# Squares that vanish on the high-spin state: the three half-filled orbitals of CrS⁻ at 2.07 Å, taken as a quartet

CrS⁻, with its nuclei 2.07 Å apart along z. We keep 3 electrons in 3 localized ROHF/def2-SVP orbitals of the quartet, and freeze the other 38. Half filled in the mean field: 1 = dxy(Cr), 2 = dx²−y²(Cr), 3 = dyz(Cr).

H = Σ h_pq E_pq + ½ Σ (pq|rs) (E_pq E_rs − δ_qr E_ps), where E_pq = a†_p↑ a_q↑ + a†_p↓ a_q↓. It is defined by these rounded integrals, in millihartree, with h_pq = h_qp and (pq|rs) = (qp|rs) = (rs|pq). Any others are zero.
h11 = −1788, h22 = −1770, h33 = −1723
(11|11) = 804, (11|22) = 761, (11|33) = 729, (22|22) = 786, (22|33) = 719, (33|33) = 778
(12|12) = 17, (13|13) = 31, (23|23) = 33

Proved bounds are rounded outwards. Means, estimates and other approximate numbers below are rounded one at a time, so a list of them can miss its exact total in the last digit, and one that shows as zero may just be small.

The determinant |↑↑↑⟩, with every spin up, is the only one with its spin, so it is an exact eigenstate. Its energy is E₀ = −1788 − 1770 − 1723 + 761 + 729 + 719 − 17 − 31 − 33 = −3153. Is it the lowest state of 3 electrons, and by how much? The aim is to decide that by writing H − E₀ as a sum of squares |A|² = A†A with nothing left over.

Diagonalizing in floating point finds no lower state, so try to prove that there is none.

## Which squares can appear

The squares must add up to zero in this state, so each A must annihilate it. Write E12 for E_pq with p = 1 and q = 2, n1 = E11 and T12 = E12 + E21. The state has no singlet pair to remove and no room to add one, so P_pp = a_p↓ a_p↑ and P_pq = a_q↓ a_p↑ + a_p↓ a_q↑ annihilate it, and so do their adjoints. No electron can move either, so E_pq − δ_pq annihilates it too. Operators that remove a triplet pair don't, so the repulsion of triplet pairs has to be disposed of in some other way. Between the pairs pq and rs it is (pr|qs) − (ps|qr), with the lower triangle
12: 744
13: 0, 698
23: 0, 0, 686

## Cancelling the triplet repulsion

Each electron has two partners, so for any symmetric matrix λ we may subtract λ(1) + λ(2) from the repulsion of every pair if we add 2 λ to h. With three orbitals, λ has just as many elements as the triplet matrix, and cancels it exactly. The diagonal needs λ_pp + λ_qq = (pp|qq) − (pq|pq), and the rest λ_pq = (pq|rr) − (pr|rq), where r is the third orbital:
λ11 = 378, λ22 = 366, λ33 = 320

What remains is H − E₀ = Σ M_xy P_x†P_y + f. Between the pairs pq and rs, M is half of (pr|qs) + (ps|qr) for the shifted repulsion:
P11: 48
P22: 17, 54
P33: 31, 33, 138
P12: 0, 0, 0, 17
P13: 0, 0, 0, 0, 31
P23: 0, 0, 0, 0, 0, 33
The one-electron part f vanishes in the high-spin state. With its highest level taken as zero, it is
f = 57 − 6 n2 − 51 n3

## Paying for the one-electron part

Let N_s = Σ |P_pp|² + ½ Σ_{p<q} |P_pq|² count the singlet pairs. It equals (3.75 − S(S + 1))/2 for total spin S, and so does the same sum for the adjoints. Call the margin of a matrix the largest γ for which its quadratic form is still a sum of squares after subtracting γ N_s. It is the lowest eigenvalue between normalized pairs, which we round down and check exactly. M has the margin 33.5, but f favours pairing the electrons in its lowest eigenvectors, and has to be paid for first.

The squares of the adjoints supply one-electron terms. For different p, q and r,
P_pp P_pp† − P_pp† P_pp = 1 − n_p
P_pq P_pq† − P_pq† P_pq = 2 − n_p − n_q
P_pq P_pp† − P_pp† P_pq = −E_pq
P_rq P_rp† − P_rp† P_rq = −E_pq
So look for a symmetric Q with Σ Q_xy (P_y P_x† − P_x† P_y) = f, up to a multiple of the fixed number of electrons. Then what remains is Σ Q_xy P_y P_x† + Σ (M − Q)_xy P_x†P_y. The simplest solution pays for each level with its own P_pp, and for each hop with the P_pp of the lower of its two orbitals:
Q(P22, P22) = 6, Q(P33, P33) = 51
Q has the margin 0 and M − Q has 29, so H − E₀ ≥ 29 N_s.

There are more unknowns than equations, so the other pairs can share the load. A numerical search for the largest total margin reaches about 33.6 (computed, not proved), and its rounded Q is
Q(P33, P33) = 45, Q(P23, P23) = 6, Q(P11, P33) = 3
Q has the margin −0.2 and M − Q has 33.7, so H − E₀ ≥ 33.5 N_s.

## Result

So it is proved that the multiplet with S = 3/2 is the only ground state of this Hamiltonian, as Hund's first rule would suggest, with the energy −3153 exactly, and that every other spin lies above it by at least the amount in the table. Only these orbitals take part, and they were optimized for one spin, so this doesn't settle the molecule's own spin.
The last column comes from diagonalizing in floating point, and isn't part of the proof.

| S | N_s | lower bound on its energy minus E₀ | computed |
| --- | --- | --- | --- |
| 1/2 | 1.5 | 50.25 | 65.9 |

# The same method for the three half-filled orbitals of Cr(CO)₃⁺ with its Cr–C6 bond stretched to 2.50 Å, taken as a quartet

Cr(CO)₃⁺, trigonal planar at the metal, with its Cr–C6 bond stretched from 1.89 to 2.50 Å. It lies in the yz plane. Bond lengths in Å: C6–O7 1.15. We keep 3 electrons in 3 localized ROHF/6-31G orbitals of the quartet, and freeze the other 62. Half filled in the mean field: 1 = dxz(Cr), 2 = dz²(Cr), 3 = dyz(Cr).

H = Σ h_pq E_pq + ½ Σ (pq|rs) (E_pq E_rs − δ_qr E_ps), where E_pq = a†_p↑ a_q↑ + a†_p↓ a_q↓. It is defined by these rounded integrals, in millihartree, with h_pq = h_qp and (pq|rs) = (qp|rs) = (rs|pq). Any others are zero.
h11 = −1901, h22 = −1794, h33 = −1762
(11|11) = 761, (11|22) = 642, (11|33) = 634, (22|22) = 623, (22|33) = 592, (33|33) = 625
(12|12) = 22, (13|13) = 24, (23|23) = 16

The determinant |↑↑↑⟩, with every spin up, is the only one with its spin, so it is an exact eigenstate. Its energy is E₀ = −1901 − 1794 − 1762 + 642 + 634 + 592 − 22 − 24 − 16 = −3651. Is it the lowest state of 3 electrons, and by how much? The aim is to decide that by writing H − E₀ as a sum of squares |A|² = A†A with nothing left over.

Diagonalizing in floating point finds no lower state, so try to prove that there is none.

## Which squares can appear

The state has no singlet pair to remove and no room to add one, so P_pp = a_p↓ a_p↑ and P_pq = a_q↓ a_p↑ + a_p↓ a_q↑ annihilate it, and so do their adjoints. Operators that remove a triplet pair don't, so the repulsion of triplet pairs has to be disposed of in some other way. Between the pairs pq and rs it is (pr|qs) − (ps|qr), with the lower triangle
12: 620
13: 0, 610
23: 0, 0, 576

## Cancelling the triplet repulsion

Each electron has two partners, so for any symmetric matrix λ we may subtract λ(1) + λ(2) from the repulsion of every pair if we add 2 λ to h. The diagonal needs λ_pp + λ_qq = (pp|qq) − (pq|pq), and the rest λ_pq = (pq|rr) − (pr|rq), where r is the third orbital:
λ11 = 327, λ22 = 293, λ33 = 283

What remains is H − E₀ = Σ M_xy P_x†P_y + f. Between the pairs pq and rs, M is half of (pr|qs) + (ps|qr) for the shifted repulsion:
P11: 107
P22: 22, 37
P33: 24, 16, 59
P12: 0, 0, 0, 22
P13: 0, 0, 0, 0, 24
P23: 0, 0, 0, 0, 0, 16
The one-electron part f vanishes in the high-spin state. With its highest level taken as zero, it is
f = 63 − 51 n1 − 12 n2

## Paying for the one-electron part

Let N_s = Σ |P_pp|² + ½ Σ_{p<q} |P_pq|² count the singlet pairs. It equals (3.75 − S(S + 1))/2 for total spin S, and so does the same sum for the adjoints. M has the margin 27.3, but f favours pairing the electrons in its lowest eigenvectors, and has to be paid for first.

The simplest solution pays for each level with its own P_pp, and for each hop with the P_pp of the lower of its two orbitals:
Q(P11, P11) = 51, Q(P22, P22) = 12
Q has the margin 0 and M − Q has 13.2, so H − E₀ ≥ 13.2 N_s.

A numerical search for the largest total margin reaches about 26.5 (computed, not proved), and its rounded Q is
Q(P11, P11) = 43, Q(P22, P22) = 4, Q(P33, P33) = 1, Q(P12, P12) = 9, Q(P11, P22) = 13, Q(P11, P33) = 6, Q(P22, P33) = 2
Q has the margin −0.1 and M − Q has 26, so H − E₀ ≥ 25.9 N_s.

## Result

So it is proved that the multiplet with S = 3/2 is the only ground state of this Hamiltonian, as Hund's first rule would suggest, with the energy −3651 exactly, and that every other spin lies above it by at least the amount in the table. Only these orbitals take part, and they were optimized for one spin, so this doesn't settle the molecule's own spin.
The last column comes from diagonalizing in floating point, and isn't part of the proof.

| S | N_s | lower bound on its energy minus E₀ | computed |
| --- | --- | --- | --- |
| 1/2 | 1.5 | 38.85 | 42.2 |

# The same method for the three half-filled orbitals of VO²⁺ at 2.10 Å, taken as a quartet

VO²⁺, with its nuclei 2.10 Å apart along z. We keep 3 electrons in 3 localized ROHF/def2-TZVP orbitals of the quartet, and freeze the other 26. Half filled in the mean field: 1 = d(V), 2 = d′(V), 3 = p′(O).

H = Σ h_pq E_pq + ½ Σ (pq|rs) (E_pq E_rs − δ_qr E_ps), where E_pq = a†_p↑ a_q↑ + a†_p↓ a_q↓. It is defined by these rounded integrals, in millihartree, with h_pq = h_qp and (pq|rs) = (qp|rs) = (rs|pq). Any others are zero.
h11 = −2176, h22 = −2174, h33 = −1588, h13 = −4
(11|11) = 801, (11|22) = 730, (11|33) = 249, (22|22) = 796, (22|33) = 251, (33|33) = 811
(12|12) = 34, (13|13) = 1
(11|13) = −17, (22|13) = −15, (33|13) = 9
(12|23) = −1

The determinant |↑↑↑⟩, with every spin up, is the only one with its spin, so it is an exact eigenstate. Its energy is E₀ = −2176 − 2174 − 1588 + 730 + 249 + 251 − 34 − 1 = −4743. Is it the lowest state of 3 electrons, and by how much? The aim is to decide that by writing H − E₀ as a sum of squares |A|² = A†A with nothing left over.

Let E be the lowest energy. Diagonalizing in floating point puts it below E₀, so first prove that.

## A trial state

H is small enough to diagonalize numerically, so we use the ground state and its energy to choose a short trial state, allowing up to seven configurations and 26 determinants in all. For an upper bound, mix these configurations, where |2↑0⟩ means a†_1↑ a†_1↓ a†_2↑ acting on the vacuum, and so on:
φ1 = 2|↑↑↓⟩ − |↑↓↑⟩ − |↓↑↑⟩
φ2 = |2↑0⟩
φ3 = |0↑2⟩
The determinant |↑↑↓⟩ has the energy −2176 − 2174 − 1588 + 730 + 249 + 251 − 34 = −4742. By the Slater–Condon rules, the lower triangle of ⟨φi|H + 4742|φj⟩ is
φ1: 3
φ2: 108, 443
φ3: 27, 1, 705
Take ψ = 50 φ1 − 12 φ2 − 2 φ3. Then ⟨ψ|H + 4742|ψ⟩ = −60840 and ⟨ψ|ψ⟩ = 15148, so E ≤ −4742 − 60840/15148 ≤ −4746.0.

That is at least 3 below E₀, so the high-spin state isn't the ground state, and something must be left over. The same squares will then bound how much lower the other spins can be.

## Which squares can appear

The state has no singlet pair to remove and no room to add one, so P_pp = a_p↓ a_p↑ and P_pq = a_q↓ a_p↑ + a_p↓ a_q↑ annihilate it, and so do their adjoints. Operators that remove a triplet pair don't, so the repulsion of triplet pairs has to be disposed of in some other way. Between the pairs pq and rs it is (pr|qs) − (ps|qr), with the lower triangle
12: 696
13: 0, 248
23: 14, 0, 251

## Cancelling the triplet repulsion

Each electron has two partners, so for any symmetric matrix λ we may subtract λ(1) + λ(2) from the repulsion of every pair if we add 2 λ to h. The diagonal needs λ_pp + λ_qq = (pp|qq) − (pq|pq), and the rest λ_pq = (pq|rr) − (pr|rq), where r is the third orbital:
λ11 = 346.5, λ22 = 349.5, λ33 = −98.5, λ13 = −14

What remains is H − E₀ = Σ M_xy P_x†P_y + f. Between the pairs pq and rs, M is half of (pr|qs) + (ps|qr) for the shifted repulsion:
P11: 108
P22: 34, 97
P33: 1, 0, 1008
P12: 0, 0, 0, 34
P13: −3, −1, 23, 0, 1
P23: 0, 0, 0, −1, 0, 0
The one-electron part f vanishes in the high-spin state. With its highest level taken as zero, it is
f = 318 − 8 n1 − 310 n3 − 32 T13

## Paying for the one-electron part

Let N_s = Σ |P_pp|² + ½ Σ_{p<q} |P_pq|² count the singlet pairs. It equals (3.75 − S(S + 1))/2 for total spin S, and so does the same sum for the adjoints. M has the margin −0.1, but f favours pairing the electrons in its lowest eigenvectors, and has to be paid for first.

The simplest solution pays for each level with its own P_pp, and for each hop with the P_pp of the lower of its two orbitals:
Q(P11, P11) = 8, Q(P33, P33) = 310, Q(P33, P13) = 32
Q has the margin −6.5 and M − Q has −0.1, so H − E₀ ≥ −6.6 N_s.

A numerical search for the largest total margin reaches about −2.9 (computed, not proved), and its rounded Q is
Q(P11, P11) = 7, Q(P33, P33) = 325, Q(P12, P12) = 17, Q(P13, P13) = 2, Q(P23, P23) = 1, Q(P11, P22) = 1, Q(P11, P33) = 45, Q(P11, P13) = 4, Q(P22, P33) = 5, Q(P33, P13) = 25, Q(P12, P23) = 3
Q has the margin −0.9 and M − Q has −3.7, so H − E₀ ≥ −4.6 N_s.

## Result

So it is proved that the ground state of this Hamiltonian lies between 3 and 6.9 below the high-spin state, and that each spin obeys the bound in the table.
The last column comes from diagonalizing in floating point, and isn't part of the proof.

| S | N_s | lower bound on its energy minus E₀ | computed |
| --- | --- | --- | --- |
| 1/2 | 1.5 | −6.9 | −3.1 |

# The same method for the three half-filled orbitals of VO²⁺ at 3.55 Å, taken as a quartet

VO²⁺, with its nuclei 3.55 Å apart along z. We keep 3 electrons in 3 localized ROHF/def2-TZVP orbitals of the quartet, and freeze the other 26. Half filled in the mean field: 1 = d′(V), 2 = d(V), 3 = dz²(V).

H = Σ h_pq E_pq + ½ Σ (pq|rs) (E_pq E_rs − δ_qr E_ps), where E_pq = a†_p↑ a_q↑ + a†_p↓ a_q↓. It is defined by these rounded integrals, in millihartree, with h_pq = h_qp and (pq|rs) = (qp|rs) = (rs|pq). Any others are zero.
h11 = −2475, h22 = −2475, h33 = −2475
(11|11) = 769, (11|22) = 709, (11|33) = 709, (22|22) = 769, (22|33) = 709, (33|33) = 768
(12|12) = 30, (13|13) = 30, (23|23) = 30

The determinant |↑↑↑⟩, with every spin up, is the only one with its spin, so it is an exact eigenstate. Its energy is E₀ = −2475 − 2475 − 2475 + 709 + 709 + 709 − 30 − 30 − 30 = −5388. Is it the lowest state of 3 electrons, and by how much? The aim is to decide that by writing H − E₀ as a sum of squares |A|² = A†A with nothing left over.

Diagonalizing in floating point finds no lower state, so try to prove that there is none.

## Which squares can appear

The state has no singlet pair to remove and no room to add one, so P_pp = a_p↓ a_p↑ and P_pq = a_q↓ a_p↑ + a_p↓ a_q↑ annihilate it, and so do their adjoints. Operators that remove a triplet pair don't, so the repulsion of triplet pairs has to be disposed of in some other way. Between the pairs pq and rs it is (pr|qs) − (ps|qr), with the lower triangle
12: 679
13: 0, 679
23: 0, 0, 679

## Cancelling the triplet repulsion

Each electron has two partners, so for any symmetric matrix λ we may subtract λ(1) + λ(2) from the repulsion of every pair if we add 2 λ to h. The diagonal needs λ_pp + λ_qq = (pp|qq) − (pq|pq), and the rest λ_pq = (pq|rr) − (pr|rq), where r is the third orbital:
λ11 = 339.5, λ22 = 339.5, λ33 = 339.5

What remains is H − E₀ = Σ M_xy P_x†P_y + f. Between the pairs pq and rs, M is half of (pr|qs) + (ps|qr) for the shifted repulsion:
P11: 90
P22: 30, 90
P33: 30, 30, 89
P12: 0, 0, 0, 30
P13: 0, 0, 0, 0, 30
P23: 0, 0, 0, 0, 0, 30
The one-electron part f vanishes in the high-spin state. With its highest level taken as zero, it is
f = 0

## The margin

Let N_s = Σ |P_pp|² + ½ Σ_{p<q} |P_pq|² count the singlet pairs. It equals (3.75 − S(S + 1))/2 for total spin S, and so does the same sum for the adjoints. M has the margin 59.3.

## Result

So it is proved that the multiplet with S = 3/2 is the only ground state of this Hamiltonian, as Hund's first rule would suggest, with the energy −5388 exactly, and that every other spin lies above it by at least the amount in the table. Only these orbitals take part, and they were optimized for one spin, so this doesn't settle the molecule's own spin.
The last column comes from diagonalizing in floating point, and isn't part of the proof.

| S | N_s | lower bound on its energy minus E₀ | computed |
| --- | --- | --- | --- |
| 1/2 | 1.5 | 88.95 | 89.5 |

# The same method for the three half-filled orbitals of H₆⁻ as a flat ring with equal angles and spacing 1.30 Å, taken as a quartet

H₆⁻, as a flat ring with equal angles and spacing 1.30 Å. We keep 3 electrons in 3 localized ROHF/cc-pVDZ orbitals of the quartet, and freeze the other 4. Half filled in the mean field: 1 = s(H1) + s(H4) − s(H5), 2 = s(H2) − s(H6), 3 = s(H1) − s(H3) + s(H4).

H = Σ h_pq E_pq + ½ Σ (pq|rs) (E_pq E_rs − δ_qr E_ps), where E_pq = a†_p↑ a_q↑ + a†_p↓ a_q↓. It is defined by these rounded integrals, in millihartree, with h_pq = h_qp and (pq|rs) = (qp|rs) = (rs|pq). Any others are zero.
h11 = −571, h22 = −662, h33 = −571, h12 = −105, h13 = 91, h23 = 105
(11|11) = 377, (11|22) = 277, (11|33) = 277, (22|22) = 414, (22|33) = 277, (33|33) = 377
(12|12) = 28, (13|13) = 30, (23|23) = 28
(11|12) = 31, (11|13) = −29, (11|23) = 12, (22|12) = 10, (22|13) = 21, (22|23) = −10, (33|12) = −12, (33|13) = −29, (33|23) = −31
(12|13) = −1, (12|23) = 22, (13|23) = 1

The determinant |↑↑↑⟩, with every spin up, is the only one with its spin, so it is an exact eigenstate. Its energy is E₀ = −571 − 662 − 571 + 277 + 277 + 277 − 28 − 30 − 28 = −1059. Is it the lowest state of 3 electrons, and by how much? The aim is to decide that by writing H − E₀ as a sum of squares |A|² = A†A with nothing left over.

Let E be the lowest energy. Diagonalizing in floating point puts it below E₀, so first prove that.

## A trial state

H is small enough to diagonalize numerically, so we use the ground state and its energy to choose a short trial state, allowing up to seven configurations and 26 determinants in all. For an upper bound, mix these configurations, where |02↑⟩ means a†_2↑ a†_2↓ a†_3↑ acting on the vacuum, and so on:
φ1 = |↑↑↓⟩ − 2|↑↓↑⟩ + |↓↑↑⟩
φ2 = |↑20⟩ + |02↑⟩
φ3 = |20↑⟩ + |↑02⟩
φ4 = |2↑0⟩ − |0↑2⟩
The determinant |↑↑↓⟩ has the energy −571 − 662 − 571 + 277 + 277 + 277 − 28 = −1001. By the Slater–Condon rules, the lower triangle of ⟨φi|H + 1001|φj⟩ is
φ1: 156
φ2: 648, 314
φ3: 516, 12, 312
φ4: −132, 130, 258, 140
Take ψ = 9 φ1 − 10 φ2 − 10 φ3 + 9 φ4. Then ⟨ψ|H + 1001|ψ⟩ = −211768 and ⟨ψ|ψ⟩ = 1048, so E ≤ −1001 − 211768/1048 ≤ −1203.0.

That is at least 144 below E₀, so the high-spin state isn't the ground state, and something must be left over.

## Which squares can appear

The state has no singlet pair to remove and no room to add one, so P_pp = a_p↓ a_p↑ and P_pq = a_q↓ a_p↑ + a_p↓ a_q↑ annihilate it, and so do their adjoints. Operators that remove a triplet pair don't, so the repulsion of triplet pairs has to be disposed of in some other way. Between the pairs pq and rs it is (pr|qs) − (ps|qr), with the lower triangle
12: 249
13: 13, 247
23: 1, −13, 249

## Cancelling the triplet repulsion

Each electron has two partners, so for any symmetric matrix λ we may subtract λ(1) + λ(2) from the repulsion of every pair if we add 2 λ to h. The diagonal needs λ_pp + λ_qq = (pp|qq) − (pq|pq), and the rest λ_pq = (pq|rr) − (pr|rq), where r is the third orbital:
λ11 = 123.5, λ22 = 125.5, λ33 = 123.5, λ12 = −13, λ13 = −1, λ23 = 13

What remains is H − E₀ = Σ M_xy P_x†P_y + f. Between the pairs pq and rs, M is half of (pr|qs) + (ps|qr) for the shifted repulsion:
P11: 130
P22: 28, 163
P33: 30, 28, 130
P12: 44, 23, 1, 28
P13: −28, 22, −28, −1, 30
P23: −1, −23, −44, 22, 1, 28
The one-electron part f vanishes in the high-spin state. With its highest level taken as zero, it is
f = 87 − 87 n2 − 131 T12 + 89 T13 + 131 T23

## Paying for the one-electron part

Let N_s = Σ |P_pp|² + ½ Σ_{p<q} |P_pq|² count the singlet pairs. It equals (3.75 − S(S + 1))/2 for total spin S, and so does the same sum for the adjoints. M has the margin −18.3, but f favours pairing the electrons in its lowest eigenvectors, and has to be paid for first.

The simplest solution pays for each level with its own P_pp, and for each hop with the P_pp of the lower of its two orbitals:
Q(P22, P22) = 87, Q(P11, P13) = −89, Q(P22, P12) = 131, Q(P22, P23) = −131
Q has the margin −222.1 and M − Q has −190.6, so H − E₀ ≥ −412.7 N_s.

A numerical search for the largest total margin reaches about −100.6 (computed, not proved), and its rounded Q is
Q(P11, P11) = 149, Q(P22, P22) = 224, Q(P33, P33) = 149, Q(P12, P12) = 51, Q(P13, P13) = 39, Q(P23, P23) = 51, Q(P11, P22) = 5, Q(P11, P33) = 19, Q(P11, P12) = 77, Q(P11, P13) = −52, Q(P11, P23) = 15, Q(P22, P33) = 5, Q(P22, P12) = 42, Q(P22, P13) = 39, Q(P22, P23) = −42, Q(P33, P12) = −15, Q(P33, P13) = −51, Q(P33, P23) = −77, Q(P12, P13) = −12, Q(P12, P23) = 14, Q(P13, P23) = 12
Q has the margin −2.1 and M − Q has −100.8, so H − E₀ ≥ −102.9 N_s.

## Result

So it is proved that the ground state of this Hamiltonian lies between 144 and 154.4 below the high-spin state, and that each spin obeys the bound in the table.
The last column comes from diagonalizing in floating point, and isn't part of the proof.

| S | N_s | lower bound on its energy minus E₀ | computed |
| --- | --- | --- | --- |
| 1/2 | 1.5 | −154.35 | −144.3 |